Bottom of the lowest band, from local energies, in a rectangular lattice with plane group pg

A particle in the infinite continuum has H = −∇² + V, where

V = −1.5 C₁ − 1.5 C₂ + 0.8 C₃
C₁ = cos x
C₂ = sin x sin y
C₃ = sin 2x cos y

The coordinates are the phases bᵢ·r of the cell's reciprocal basis, so ∇² = ∂x² + 2∂y², with energies in units of ħ²b₁²/2m. Reciprocal vectors G = (h, j) have integer entries, and |G|² = h² + 2j². Bound the least energy E₀, which is measured from V's mean.

Bounds are rounded outwards (lower ones down, upper ones up). Percentages come from the printed numbers.

Term by term V ≥ −(1.5×1 + 1.5×1 + 0.8×1) = −3.8, and subdividing the cell proves V ≥ v = −2.4. To improve on E₀ ≥ −2.4, write H = (∇ + ∇S)†·(∇ + ∇S) + ε, with S real and periodic. Here ε = V + ∇²S − |∇S|² is the local energy of exp(−S). The first term is nonnegative and annihilates exp(−S), so min ε ≤ E₀ ≤ max ε (Barta).

Build S from C₁, C₂ and C₃. Each symmetrized wave C below has −∇²C = tC, so its coefficient in ∇Cᵢ·∇Cⱼ is that in CᵢCⱼ times (tᵢ + tⱼ − t)/2.

wave | t | size at most
C₁ | 1 | 1
C₂ | 3 | 1
C₃ | 6 | 1
C₄ = sin x cos y | 3 | 1
C₅ = cos 2x | 4 | 1
C₆ = sin 2x sin y | 6 | 1
C₇ = cos 2y | 8 | 1
C₈ = cos x sin 2y | 9 | 1
C₉ = sin 3x cos y | 11 | 1
C₁₀ = cos 2x cos 2y | 12 | 1
C₁₁ = cos 4x | 16 | 1
C₁₂ = cos 3x sin 2y | 17 | 1
C₁₃ = cos 4x cos 2y | 24 | 1

C₁² = 1/2 + (1/2) C₅, so |∇C₁|² = 1/2 − (1/2) C₅
C₁C₂ = (1/2) C₆, so ∇C₁·∇C₂ = −(1/2) C₆
C₁C₃ = (1/2) C₄ + (1/2) C₉, so ∇C₁·∇C₃ = C₄ − C₉
C₂² = 1/4 − (1/4) C₅ − (1/4) C₇ + (1/4) C₁₀, so |∇C₂|² = 3/4 − (1/4) C₅ + (1/4) C₇ − (3/4) C₁₀
C₂C₃ = (1/4) C₈ − (1/4) C₁₂, so ∇C₂·∇C₃ = C₁₂
C₃² = 1/4 + (1/4) C₇ − (1/4) C₁₁ − (1/4) C₁₃, so |∇C₃|² = 3/2 + (1/2) C₇ + (1/2) C₁₁ + (3/2) C₁₃

For S = s₁C₁ + s₂C₂ + s₃C₃, ε has mean −0.5 s₁² − 0.75 s₂² − 1.5 s₃², and its terms include C₁ times −1.5 − s₁, C₂ times −1.5 − 3 s₂ and C₃ times 0.8 − 6 s₃.

The coefficients −1.5, −0.5 and 2/15 would make ∇²S cancel V. Tuned for a term-by-term estimate, S = −0.5 C₂ + 0.13 C₃ gives
ε = −0.21285 − 1.5 C₁ + 0.02 C₃ + 0.0625 C₅ − 0.07095 C₇ + 0.1875 C₁₀ − 0.00845 C₁₁ + 0.13 C₁₂ − 0.02535 C₁₃.
The waves add up to at most 2.0048 in size, so E₀ ≥ −2.218.

Tuned for the true minimum, S = −0.56 C₁ − 0.33 C₂ + 0.12 C₃ gives
ε = −0.260075 − 0.94 C₁ − 0.51 C₂ + 0.08 C₃ + 0.1344 C₄ + 0.184025 C₅ + 0.1848 C₆ − 0.034425 C₇ − 0.1344 C₉ + 0.081675 C₁₀ − 0.0072 C₁₁ + 0.0792 C₁₂ − 0.0216 C₁₃.
At (0, π/2), ε ≈ −1.049, and subdivision proves −1.111 ≤ ε ≤ 1.08 everywhere.

Since min ε is concave in S, it can be maximized numerically, and then proved by subdivision. The listed waves join S in order of their terms' sizes in the last ε above. The shortfall is measured from the upper end of −0.8530 ≤ E₀ ≤ −0.8529, which Ritz's method and a Schur complement give in 422 fully symmetric functions (the ground state is positive, so it has that symmetry).

waves in S | rounded coefficients of C₁, C₂, C₃ | E₀ ≥ | relative shortfall | time
C₁, C₂ and C₃ | −0.56, −0.33, 0.13 | −1.109 | 30% | 24 ms
+ C₅, C₆ | −0.64, −0.34, 0.12 | −1.103 | 29% | 71 ms
+ C₄, C₉, C₁₀ | −0.88, −0.38, 0.086 | −0.981 | 15% | 76 ms
+ C₇, C₈, C₁₁, C₁₂, C₁₃ | −0.88, −0.41, 0.11 | −0.906 | 6.2% | 0.1 s
+ 13 more from the previous row's ε | −0.96, −0.41, 0.11 | −0.878 | 2.9% | 0.3 s

Second-order perturbation theory gives −1.5²×(1/2)/1 − 1.5²×(1/4)/3 − 0.8²×(1/4)/6 ≈ −1.339, which is provably too low, by about 57% of |E₀|.

Scale V by λ, and compare the first row's bound and relative shortfall with those of the Schur complement on the 7 functions of least t, which lowers λV among the rest to a floor proved afresh for each λ. Barta's bounds use the unrounded coefficients.

λ | E₀ at most | floor of λV | rounded coefficients in S | Barta | Schur
0.25 | −0.0790918 | −0.599 | −0.26, −0.11, 0.035 | −0.1460 (85%) | −0.0790948 (0.0038%)
1 | −0.8529 | −2.4 | −0.56, −0.33, 0.13 | −1.109 (30%) | −0.8543 (0.16%)
4 | −5.54 | −9.59 | −1.1, −0.82, 0.38 | −6.35 (15%) | −5.87 (6.0%)
16 | −28.9 | −38.4 | −2.0, −1.8, 0.92 | −31.1 (7.6%) | −38.9 (35%)

Barta's bound is the higher only at λ = 16.